Ranking five arrangements of two electrons on five charges 3/4 at R = 2.5 bohr

Two electrons (three for doublets and quartets) move in the continuum around fixed charges Z = 3/4, 3/4, 3/4, 3/4 and 3/4. In atomic units Ĥ is the sum of h = −∇²/2 − ΣZ/r for each electron and the Coulomb energies among the electrons and among the centres. With R = 2.5, the shapes are:
(a) X(1), X(2), X(3), X(4) and X(5) lie on a line in that order, with spacing R (D∞h)
(b) X(1) and X(2) are the poles of a trigonal bipyramid with every edge R, and X(3), X(4) and X(5) go round its equator (D3h)
(c) X(2), X(3), X(4) and X(5) go round a square, at a distance R from X(1) at its centre (D4h, in the xy plane, with X(2) at (2.50, 0, 0))
(d) X(1), X(2), X(3), X(4) and X(5) go round a regular pentagon of side R (D5h)
(e) X(2), X(3), X(4) and X(5) form a regular tetrahedron, at a distance R from X(1) at its centre (Td)
How are their lowest singlets, triplets, doublets and quartets ordered?

Bounds are rounded outwards (lower ones down, upper ones up). Widths come from the printed bounds.

Each shape's own Coulomb energy, and certified bounds on its lowest one-electron levels, are:

shape | centres' energy | lower bounds on the levels of h
(a) | 4·(9/16)/2.5 + 3·(9/16)/5 + 2·(9/16)/7.5 + (9/16)/10 ≈ 1.444 | 1σg −1.2186, 1σu −1.0842, 2σg −0.9325
(b) | 9·(9/16)/2.5 + (9/16)/4.082 ≈ 2.163 | 1a₁′ −1.6943, 1a₂″ −1.2568, 1e′ −1.1813
(c) | 4·(9/16)/2.5 + 4·(9/16)/3.536 + 2·(9/16)/5 ≈ 1.761 | 1a₁g −1.4694, 1eu −1.1165, 1b₁g −0.9094
(d) | 5·(9/16)/2.5 + 5·(9/16)/4.045 ≈ 1.820 | 1a₁′ −1.4425, 1e₁′ −1.1836, 1a₂″ −0.8684
(e) | 4·(9/16)/2.5 + 6·(9/16)/4.082 ≈ 1.727 | 1a₁ −1.4602, 1t₂ −1.0618, 2a₁ −0.8357

The electrons' repulsion is positive, so filling those levels gives a lower bound, called bare. Bazley's bound restores part of the repulsion, by the Cauchy–Schwarz inequality 1/r₁₂ ≥ (Q r₁₂ Q)⁻¹ on a set Q of orbital pairs. Correlated Gaussians give the upper bound. If that lies below Bazley's bound ρ on the next level of the same symmetry (or a later one, if several are treated together), their residual, weighted by the inverse kinetic energy, gives a third lower bound (Temple and Lehmann). The lowest singlet has no node and so is totally symmetric, while for other spins the lower bounds are taken over every symmetry and Gaussians are tried in the likeliest. The leading configurations' weights are uncertified. Energies below include the centres' own, unrounded. Each enclosure's width is divided by the difference between the table's highest and lowest upper bounds, and braces group overlapping enclosures.

singlet | lowest found | bare | Bazley | best enclosure | width
(a) | ¹Σg⁺ (1σg)² 67% | −0.994 | −0.663 | [−0.6576307, −0.6576135] | 0.025%
(b) | ¹A₁′ (1a₁′)² 94% | −1.226 | −0.740 | [−0.72568606, −0.72567621] | 0.014%
(c) | ¹A₁g (1a₁g)² 89% | −1.178 | −0.729 | [−0.71745259, −0.71744262] | 0.015%
(d) | ¹A₁′ (1a₁′)² 91% | −1.065 | −0.677 | [−0.67061307, −0.67061048] | 0.0038%
(e) | ¹A₁ (1a₁)² 90% | −1.194 | −0.736 | [−0.7263843, −0.7263471] | 0.054%

So (e) < (b) < (c) < (d) < (a), with (e) the lowest of these by at least 0.00066104. Of 10 comparisons with the upper bounds, the bare bounds settle 0, Bazley's 7 and the best 10. Without the centres' energy the order is (b) < (d) < (c) < (e) < (a).

triplet | lowest found | bare | Bazley | best enclosure | width
(a) | ³Σu⁺ 1σg 1σu 92% | −0.860 | −0.638 | [−0.63480370, −0.63479467] | 0.0047%
(b) | ³A₂″ 1a₁′ 1a₂″ 97% | −0.789 | −0.450 | [−0.4434174, −0.4434058] | 0.0061%
(c) | ³Eu 1a₁g 1eu 97% | −0.825 | −0.520 | [−0.5165399, −0.5164944] | 0.024%
(d) | ³E₁′ 1a₁′ 1e₁′ 98% | −0.806 | −0.517 | [−0.51384143, −0.51383263] | 0.0046%
(e) | ³T₂ 1a₁ 1t₂ 97% | −0.796 | −0.486 | [−0.4829640, −0.4829309] | 0.017%

So (a) < (c) < (d) < (e) < (b), with (a) the lowest of these by at least 0.11825477. Of 10 comparisons with the upper bounds, the bare bounds settle 0, Bazley's 9 and the best 10. Without the centres' energy the order is (b) < (d) < (c) < (e) < (a).

doublet | lowest found | bare | Bazley | best enclosure | width
(a) | ²Σu⁺ | −2.078 | −1.231 | [−1.231, −1.2136] | 20%
(b) | ²A₂″ | −2.483 | −1.285 | [−1.2703, −1.2564] | 16%
(d) | ²E₁′ | −2.249 | −1.224 | [−1.224, −1.2076] | 19%
(e) | ²T₂ | −2.256 | −1.185 | [−1.185, −1.1695] | 18%

No doublet was sought for (c). For the others (b) < {(a), (d)} < (e), with (b) the lowest of these by at least 0.0254. Of 6 comparisons with the upper bounds, the bare bounds settle 0, Bazley's 5 and the best 5. Without the centres' energy the order is (b) < (d) < (e) < (a).

quartet | lowest found | bare | Bazley | best enclosure | width
(a) | ⁴Σu⁺ | −1.792 | −1.134 | [−1.13216, −1.12276] | 5.3%
(b) | ⁴E″ | −1.970 | −0.961 | [−0.961, −0.9451] | 8.9%
(d) | ⁴A₂′ | −1.990 | −1.116 | [−1.10951, −1.10754] | 1.1%
(e) | ⁴T₁ | −1.858 | −0.996 | [−0.996, −0.9884] | 4.3%

No quartet was sought for (c). For the others (a) < (d) < (e) < (b), with (a) the lowest of these by at least 0.01325. Of 6 comparisons with the upper bounds, the bare bounds settle 0, Bazley's 6 and the best 6. Without the centres' energy the order is (b) < (d) < (e) < (a).